14 spins with all-to-all anisotropic exchange: bounds from sums of squares

14 spins ½ in a fully symmetric state have antiferromagnetic couplings along x and antiferromagnetic ones along y, in a field (0, 0, 80). On the 15 states of S = 7, with [S_x, S_y] = iS_z,
H = S_x² + 2 S_y² − 80 S_z.
Bound the lowest eigenvalue E.

Bounds are rounded outwards (lower ones down, upper ones up). Gaps and percentages come from the printed numbers, unless stated otherwise.

A coherent state along the unit vector n has ⟨S_x²⟩ = 45.5 n_x² + 3.5, so ⟨H⟩ = 45.5 n_x² + 91 n_y² − 560 n_z + 10.5. At n = (0, 0, 1), E ≤ −549.500. At the unrounded minimum the curvatures of ⟨H⟩/S are 93.00 and 106.0, so harmonic fluctuations would lower its −549.5000 by (√106.0 − √93.00)²/4, to −549.6063 (uncertified). With m the projection on the unrounded best n, the states m = 6 and 5 lie 99.5 and 196 above m = 7, and |⟨7|H|5⟩| ≈ 4.77. Mixing m ≥ 5 gives E ≤ −549.6160 and m ≥ 3 gives E ≤ −549.6161.

Berezin–Lieb. H is an integral over coherent-state projectors, which resolve the identity, of a function found by S_x → 8 n_x and S_x² → 8·8.5 n_x² − 4. So E is at least that function's minimum on the sphere. The function is 68 n_x² + 136 n_y² − 640 n_z − 12. Adding 319.6 (n² − 1) and completing squares, E ≥ −12 − 319.6 − 320²/319.6 ≥ −652.001.

Real squares. Adding 5.35 times the Casimir S_x² + S_y² + S_z² = 56 gives H + 299.6 = 6.35 S_x² + 7.35 S_y² + 5.35 S_z² − 80 S_z. Completing each square, E ≥ −299.6 − 40²/5.35 ≥ −598.666. Equality would need the sharp values S_x = 0, S_y = 0 and S_z ≈ 7.48, against ΔS_x ΔS_y ≥ |⟨S_z⟩|/2 ≈ 3.74.

Complex squares are positive too, and bring in the commutators:
A = 6.2356 S_x + 6.717 iS_y, A†A = 38.88270736 S_x² + 45.118089 S_y² − 41.8845252 S_z,
B = 5.2356 S_z − 36.6415, B†B = 27.41150736 S_z² − 383.6804748 S_z + 1342.59952225.
With 5.2356 times the Casimir,
H + 293.1936 = 6.2356 S_x² + 7.2356 S_y² + 5.2356 S_z² − 80 S_z = A†A/6.2356 + B†B/5.2356 + r S_y² − 36.6415²/5.2356,
where r = 7.2356 − 6.717²/6.2356 ≈ 3.5×10⁻⁵ > 0. So E ≥ −293.1936 − 36.6415²/5.2356 ≥ −549.631.

Diagonalization gives E ≤ −549.616157, which is about 0.116 below the best coherent state's −549.5000. Gaps are shares of that 0.116. The ground state's unrounded moments give ⟨A†A/6.2356⟩ ≈ 0.0015, ⟨B†B/5.2356⟩ ≈ 0.012 and ⟨r S_y²⟩ ≈ 0.00011. The harmonic estimate is too high by 8.5%. The best sums of squares of polynomials of degree d in the spin give these bounds, beside the (uncertified) moments of their dual solutions. Each row has its own certificate, which isn't printed, so d = 1 can beat the rounded squares above.
d | operators | E ≥ | gap | ⟨S_x²⟩ | ⟨S_y²⟩ | ⟨S_z²⟩ | ⟨S_z⟩ | time
1 | 4 | −549.630098 | 12% | 3.77 | 3.25 | 48.98 | 7.00 | 20 ms
2 | 9 | −549.616158 | 0.00086% | 3.74 | 3.27 | 48.99 | 7.00 | 50 ms
exact | – | −549.616158 | – | 3.74 | 3.27 | 48.99 | 7.00 | –

For other spins, with the linear terms multiplied by S/7, the energy, that scale and each method's gap are below. The row S = 7 uses the figures above, and the others unrounded ones.
S | E ≤ | scale | Berezin–Lieb | real squares | d = 1 | d = 2
7/2 | −134.805 | 0.0553 | 93966% | 43306% | 26% | ≤0.01%
7 | −549.616 | 0.116 | 88263% | 42284% | 12% | 0.00086%
14 | −2219.237 | 0.238 | 85524% | 41816% | 5.8% | ≤0.01%
28 | −8918.480 | 0.481 | 84279% | 41642% | 2.9% | ≤0.01%